NH₃⁹⁺ as a zigzag: a two-sided bound from Temple's inequality, with the next level bounded by Sturmians

An electron moves around these fixed nuclei, with positions (x, y, z) in bohr:
  1: charge 7 at (0.002, 0.001, 0)
  2: charge 1 at (−0.103, −0.094, 0)
  3: charge 1 at (−0.243, −0.024, 0)
  4: charge 1 at (−0.348, −0.119, 0)
E is the ground-state energy. In atomic units, without the constant repulsion between the nuclei, H = −∇²/2 + V, where V is the sum over the nuclei of −(charge)/(distance from the nucleus). Write Δ for ∇².
A variational calculation with many Gaussians gives E ≈ −36.719 (computed). It guides the search, but the proof does not rely on it. The task is to bound E from both sides, without a basis set. Proved bounds are rounded outwards at each step, and the window comes from the printed bounds.

Let E₁ be the next level among states that are even in z, as the lowest one is. On these states (H − E)(H − E₁) ≥ 0, as no level lies between. For a trial state with mean ⟨H⟩ < E₁ and variance σ² = ⟨H²⟩ − ⟨H⟩², that gives
  ⟨H⟩ − σ²/(E₁ − ⟨H⟩) ≤ E ≤ ⟨H⟩ (Temple's inequality).
E₁ may be replaced by a proved lower bound that is still above ⟨H⟩, but not by a variational estimate, which is too high. So first bound E₁ from below.

Let T = (k² − ∇²)/2. By the Birman–Schwinger principle, H has as many levels below −k²/2 as −kT⁻¹V has eigenvalues above k. For one nucleus of charge Z, that operator's eigenvalues are Z/n, and its eigenfunctions are the Sturmians of shell n, which are hydrogen-like orbitals that all have the exponent k. Keep the shells n ≤ N on each nucleus, and raise its other eigenvalues to Z/(N + 1). In the inner product ⟨f|T|g⟩, that gives
  −kT⁻¹V ≤ C + F,
where the number C is the sum of Z/(N + 1) over the nuclei, and F is the sum of Z(1/n − 1/(N + 1)) times the projection on each shell that is kept. F has finite rank, so its eigenvalues are those of a small matrix of the Sturmians' overlaps. These are polynomials times exponentials, such as (1 + kR) exp(−kR) for two 1s Sturmians a distance R apart. If C plus F's second largest eigenvalue on these states is at most k, then E₁ ≥ −k²/2. Here are the smallest such k, rounded up, as shells are added:
  N | size of the matrix | C | k | F's two largest eigenvalues | −k²/2, rounded down
  1 | 4 | 5.000 | 5.66 | 4.170, 0.656 | −17
  2 | 16 | 3.333 | 5.33 | 5.791, 1.991 | −15
One more step, not shown, raises the bound by less than 5% of its distance from the computed E, so it is not kept. At k = 5.33, the condition was verified in interval arithmetic, which proves E₁ ≥ −15.

Terms that are alike share a coefficient, and are written as sums:
  Σ is over all the nuclei
  Σ_A is over nucleus 1
  Σ_B is over nucleus 2
  Σ_C is over nucleus 3
  Σ_D is over nucleus 4
  Σ_K is over the pair (1, 2), 0.14 apart
  Σ_L is over the pair (2, 3), 0.16 apart
  Σ_M is over the pair (3, 4), 0.14 apart
Inside a sum, a is the electron's distance from the first nucleus and b from the second. So |∇a| = 1 and Δa = 2/a, and c = ∇a·∇b is the cosine of the angle between the directions to the two nuclei. Also r² = x² + y² + z².

Now take ψ = P, with P a combination of Slater-like functions, so that Hψ = VP − ΔP/2. The variance is the mean square of Hψ/ψ − ⟨H⟩, the deviation of the local energy. The tables of regions show where that is large, but do not steer the search. Each round scans a fixed list of functions, with exponents and constants sized from the variational calculation, skipping any that are nearly combinations of those in use. Of the candidates that do not raise ⟨H⟩ too far, it keeps the one that gives the least σ². The others shown are sampled afterwards, favouring a low σ² or ⟨H⟩ but leaving out near-ties with the one kept. These rounds are only computed, and the last state is then treated rigorously.

Using the computed E, draw an exponent at random near 0.9√(−2E), and round it. Start with equal orbitals on all the nuclei, P = Σ(exp(−7.8a)).
Then ⟨H⟩ ≈ −28.4 and σ² ≈ 700. Temple's correction is about 700/13 ≈ 54.

Round 1. The variance comes from these regions:
  region | probability | share of σ² | mean deviation there
  within 0.05 of nucleus 1 | 1% | 10% | −70
  within 0.05 of nucleus 2 | 2% | 15% | 50
  within 0.05 of nucleus 3 | 1% | 20% | 70
  within 0.05 of nucleus 4 | 1% | 25% | 100
  in between | 84% | 29% | −2
  over 0.3 from every nucleus | 11% | 1% | −5
Some of the candidates have these Laplacians:
  f = Σ_A(exp(−20a)), Δf = Σ_A((400 − 40/a) exp(−20a)).
  f = Σ_C(a² exp(−20a)), Δf = Σ_C((6 − 120a + 400a²) exp(−20a)).
  f = Σ_K(exp(−6.24a − 1.56b)), Δf = Σ_K((−12.48/a − 3.12/b + 2.4336(17 + 8c)) exp(−6.24a − 1.56b)).
  f = y² exp(−7.8√(0.1 + r²))/(0.1 + r²), Δf = (2/(0.1 + r²) − 54.6y²/((0.1 + r²)√(0.1 + r²)) − 14y²/(0.1 + r²)² + 60.84r²y²/(0.1 + r²)² + 39r²y²/((0.1 + r²)²√(0.1 + r²)) + 8r²y²/(0.1 + r²)³) exp(−7.8√(0.1 + r²)).
  f = Σ_M(ab exp(−7.5a − 7.5b)), Δf = Σ_M((2a/b + 2b/a − 15a(2 + c) − 15b(2 + c) + 2c + 112.5ab(1 + c)) exp(−7.5a − 7.5b)).
  f = Σ_B(a² exp(−15a)), Δf = Σ_B((6 − 90a + 225a²) exp(−15a)).
With the coefficients that minimize σ² for each of the 90 candidates, the results include:
  function | its coefficient | ⟨H⟩ | σ²
  Σ_A(exp(−20a)) | 0.40 | −29.03 | 647
  Σ_C(a² exp(−20a)) | 170 | −27.51 | 582
  Σ_K(exp(−6.24a − 1.56b)) | 85 | −36.57 | 35.0
  y² exp(−7.8√(0.1 + r²))/(0.1 + r²) | 33 | −26.74 | 595
  Σ_M(ab exp(−7.5a − 7.5b)) | 150 | −27.10 | 358
  Σ_B(a² exp(−15a)) | 150 | −29.53 | 491
Keep Σ_K(exp(−6.24a − 1.56b)). Rounded, P = Σ(exp(−7.8a)) + 90 Σ_K(exp(−6.24a − 1.56b)).
Then ⟨H⟩ ≈ −36.6 and σ² ≈ 35. Temple's correction is about 35/22 ≈ 1.6.

Round 2. The variance comes from these regions:
  region | probability | share of σ² | mean deviation there
  within 0.05 of nucleus 1 | 4% | 45% | −13
  within 0.05 of nucleus 2 | 1% | 20% | 19
  within 0.05 of nucleus 3 | under 0.5% | 4% | −19
  over 0.3 from every nucleus | 11% | 2% | 2.0
  elsewhere | 84% | 29% | 0.1
Some of the candidates have these Laplacians:
  f = Σ_K((a² − b²) exp(−15a)), Δf = Σ_K((−90a + 30b²/a + 225a² − 225b² + 60bc) exp(−15a)).
  f = Σ_K((a − b) exp(−7.8a)), Δf = Σ_K((2/a − 15.6(a − b)/a − 2/b + 15.6(c − 1) + 60.84(a − b)) exp(−7.8a)).
  f = Σ_C(a exp(−20a)), Δf = Σ_C((2/a − 80 + 400a) exp(−20a)).
  f = z² exp(−7.8√(0.1 + r²))/(0.1 + r²), Δf = (2/(0.1 + r²) − 54.6z²/((0.1 + r²)√(0.1 + r²)) − 14z²/(0.1 + r²)² + 60.84r²z²/(0.1 + r²)² + 39r²z²/((0.1 + r²)²√(0.1 + r²)) + 8r²z²/(0.1 + r²)³) exp(−7.8√(0.1 + r²)).
  f = Σ_L(b exp(−7.8a)), Δf = Σ_L((2/b − 15.6b/a + 60.84b − 15.6c) exp(−7.8a)).
With the coefficients that minimize σ² for each of the 89 candidates, the results include:
  function | its coefficient | ⟨H⟩ | σ²
  Σ_K((a² − b²) exp(−15a)) | −250 | −36.63 | 13.5
  Σ_K((a − b) exp(−7.8a)) | −28 | −36.64 | 5.68
  Σ_C(a exp(−20a)) | no gain (meaning under about 1%)
  z² exp(−7.8√(0.1 + r²))/(0.1 + r²) | no gain
  Σ_L(b exp(−7.8a)) | −25 | −36.65 | 16.8
Keep Σ_K((a − b) exp(−7.8a)). Rounded, P = Σ(exp(−7.8a)) + 40 Σ_K(exp(−6.24a − 1.56b)) − 28 Σ_K((a − b) exp(−7.8a)).
Then ⟨H⟩ ≈ −36.64 and σ² ≈ 5.7. Temple's correction is about 5.7/22 ≈ 0.26.

Round 3. The variance comes from these regions:
  region | probability | share of σ² | mean deviation there
  within 0.05 of nucleus 1 | 4% | 4% | 1.2
  within 0.05 of nucleus 2 | 1% | 20% | 6
  within 0.05 of nucleus 3 | under 0.5% | 5% | −10
  within 0.05 of nucleus 4 | under 0.5% | 6% | 14
  in between | 84% | 56% | −0.4
  over 0.3 from every nucleus | 11% | 9% | 2.1
Some of the candidates have these Laplacians:
  f = x exp(−15√(0.1 + r²)), Δf = (225r²x/(0.1 + r²) + 15r²x/((0.1 + r²)√(0.1 + r²)) − 75x/√(0.1 + r²)) exp(−15√(0.1 + r²)).
  f = Σ_L(exp(−7.8a − 3.9b)), Δf = Σ_L((−15.6/a − 7.8/b + 15.21(5 + 4c)) exp(−7.8a − 3.9b)).
  f = Σ_D(a exp(−15a)), Δf = Σ_D((2/a − 60 + 225a) exp(−15a)).
  f = r² exp(−7.8√(0.03 + r²)), Δf = (6 + 60.84r⁴/(0.03 + r²) + 7.8r⁴/((0.03 + r²)√(0.03 + r²)) − 54.6r²/√(0.03 + r²)) exp(−7.8√(0.03 + r²)).
  f = Σ_M(a² exp(−7.8b)), Δf = Σ_M((6 − 15.6a²/b + 60.84a² − 31.2ac) exp(−7.8b)).
  f = Σ_L((a − b) exp(−7.8a)), Δf = Σ_L((2/a − 15.6(a − b)/a − 2/b + 15.6(c − 1) + 60.84(a − b)) exp(−7.8a)).
  f = Σ_L((a² − b²) exp(−15a)), Δf = Σ_L((−90a + 30b²/a + 225a² − 225b² + 60bc) exp(−15a)).
With the coefficients that minimize σ² for each of the 88 candidates, the results include:
  function | its coefficient | ⟨H⟩ | σ²
  x exp(−15√(0.1 + r²)) | −830 | −36.687 | 3.92
  Σ_L(exp(−7.8a − 3.9b)) | no gain
  Σ_D(a exp(−15a)) | 4.0 | −36.642 | 5.48
  r² exp(−7.8√(0.03 + r²)) | −17 | −36.653 | 5.40
  Σ_M(a² exp(−7.8b)) | −9.9 | −36.642 | 5.19
  Σ_L((a − b) exp(−7.8a)) | 5.4 | −36.662 | 3.02
  Σ_L((a² − b²) exp(−15a)) | 28 | −36.657 | 3.47
Keep Σ_L((a − b) exp(−7.8a)). Rounded, P = Σ(exp(−7.8a)) + 40 Σ_K(exp(−6.24a − 1.56b)) − 23 Σ_K((a − b) exp(−7.8a)) + 5 Σ_L((a − b) exp(−7.8a)).
Then ⟨H⟩ ≈ −36.66 and σ² ≈ 3.0. Temple's correction is about 3.0/22 ≈ 0.14.

Round 4. The variance comes from these regions:
  region | probability | share of σ² | mean deviation there
  within 0.05 of nucleus 1 | 4% | 2% | −0.5
  within 0.05 of nucleus 2 | 1% | 3% | −0.1
  within 0.05 of nucleus 3 | under 0.5% | 2% | −4.3
  within 0.05 of nucleus 4 | under 0.5% | 11% | 14
  in between | 84% | 64% | −0.3
  over 0.3 from every nucleus | 11% | 18% | 2.1
Some of the candidates have these Laplacians:
  f = Σ_A(a exp(−7.8a)), Δf = Σ_A((2/a − 31.2 + 60.84a) exp(−7.8a)).
  f = Σ_B(exp(−7.8a)/(0.5 + a)), Δf = Σ_B((−15.6/(a(0.5 + a)) + 60.84/(0.5 + a) − 2/(a(0.5 + a)²) + 15.6/(0.5 + a)² + 2/(0.5 + a)³) exp(−7.8a)).
  f = Σ_K(exp(−10a − 10b)), Δf = Σ_K((−20/a − 20/b + 200 + 200c) exp(−10a − 10b)).
With the coefficients that minimize σ² for each of the 87 candidates, the results include:
  function | its coefficient | ⟨H⟩ | σ²
  x exp(−15√(0.1 + r²)) | −660 | −36.694 | 1.79
  Σ_A(a exp(−7.8a)) | −3.8 | −36.680 | 2.77
  Σ_B(exp(−7.8a)/(0.5 + a)) | 1.3 | −36.678 | 2.09
  Σ_K(exp(−10a − 10b)) | no gain
Keep x exp(−15√(0.1 + r²)). Rounded, P = Σ(exp(−7.8a)) + 40 Σ_K(exp(−6.24a − 1.56b)) − 25 Σ_K((a − b) exp(−7.8a)) + 5 Σ_L((a − b) exp(−7.8a)) − 700x exp(−15√(0.1 + r²)).
Then ⟨H⟩ ≈ −36.695 and σ² ≈ 1.8. Temple's correction is about 1.8/22 ≈ 0.082.

Round 5. The variance comes from these regions:
  region | probability | share of σ² | mean deviation there
  within 0.05 of nucleus 1 | 4% | 4% | 0.6
  within 0.05 of nucleus 2 | 1% | 6% | −0.4
  within 0.05 of nucleus 3 | under 0.5% | 3% | −3.6
  within 0.05 of nucleus 4 | under 0.5% | 17% | 13
  in between | 84% | 45% | −0.3
  over 0.3 from every nucleus | 11% | 25% | 1.8
Some of the candidates have these Laplacians:
  f = r² exp(−7.8√(0.1 + r²)), Δf = (6 + 60.84r⁴/(0.1 + r²) + 7.8r⁴/((0.1 + r²)√(0.1 + r²)) − 54.6r²/√(0.1 + r²)) exp(−7.8√(0.1 + r²)).
  f = exp(−15√(0.03 + r²)), Δf = (225r²/(0.03 + r²) + 15r²/((0.03 + r²)√(0.03 + r²)) − 45/√(0.03 + r²)) exp(−15√(0.03 + r²)).
  f = Σ_L(exp(−3.9a − 3.9b)), Δf = Σ_L((−7.8/a − 7.8/b + 30.42(1 + c)) exp(−3.9a − 3.9b)).
  f = Σ_D(exp(−7.8a)), Δf = Σ_D((60.84 − 15.6/a) exp(−7.8a)).
  f = Σ_B(a³ exp(−7.8a)), Δf = Σ_B((12a − 62.4a² + 60.84a³) exp(−7.8a)).
With the coefficients that minimize σ² for each of the 86 candidates, the results include:
  function | its coefficient | ⟨H⟩ | σ²
  r² exp(−7.8√(0.1 + r²)) | −34 | −36.711 | 1.32
  exp(−15√(0.03 + r²)) | 6.1 | −36.698 | 1.66
  Σ_L(exp(−3.9a − 3.9b)) | 3.2 | −36.697 | 1.09
  Σ_D(exp(−7.8a)) | −0.53 | −36.697 | 1.24
  Σ_B(a³ exp(−7.8a)) | −30 | −36.708 | 1.38
Keep Σ_L(exp(−3.9a − 3.9b)). Rounded, P = Σ(exp(−7.8a)) + 67 Σ_K(exp(−6.24a − 1.56b)) − 44 Σ_K((a − b) exp(−7.8a)) + 8 Σ_L((a − b) exp(−7.8a)) − 900x exp(−15√(0.1 + r²)) + 3 Σ_L(exp(−3.9a − 3.9b)).
Then ⟨H⟩ ≈ −36.697 and σ² ≈ 1.1. Temple's correction is about 1.1/22 ≈ 0.050.
One more round still finds a gain, but only five rounds were planned, so stop here.

For the last state kept, integration with interval arithmetic on boxes, with separate bounds at the nuclei and far away, gives −36.7014 ≤ ⟨H⟩ ≤ −36.6926 and σ² ≤ 1.12. Temple's correction is at most 1.12/21.6 ≤ 0.0519, which proves −36.7533 ≤ E ≤ −36.6926, a window of 0.061.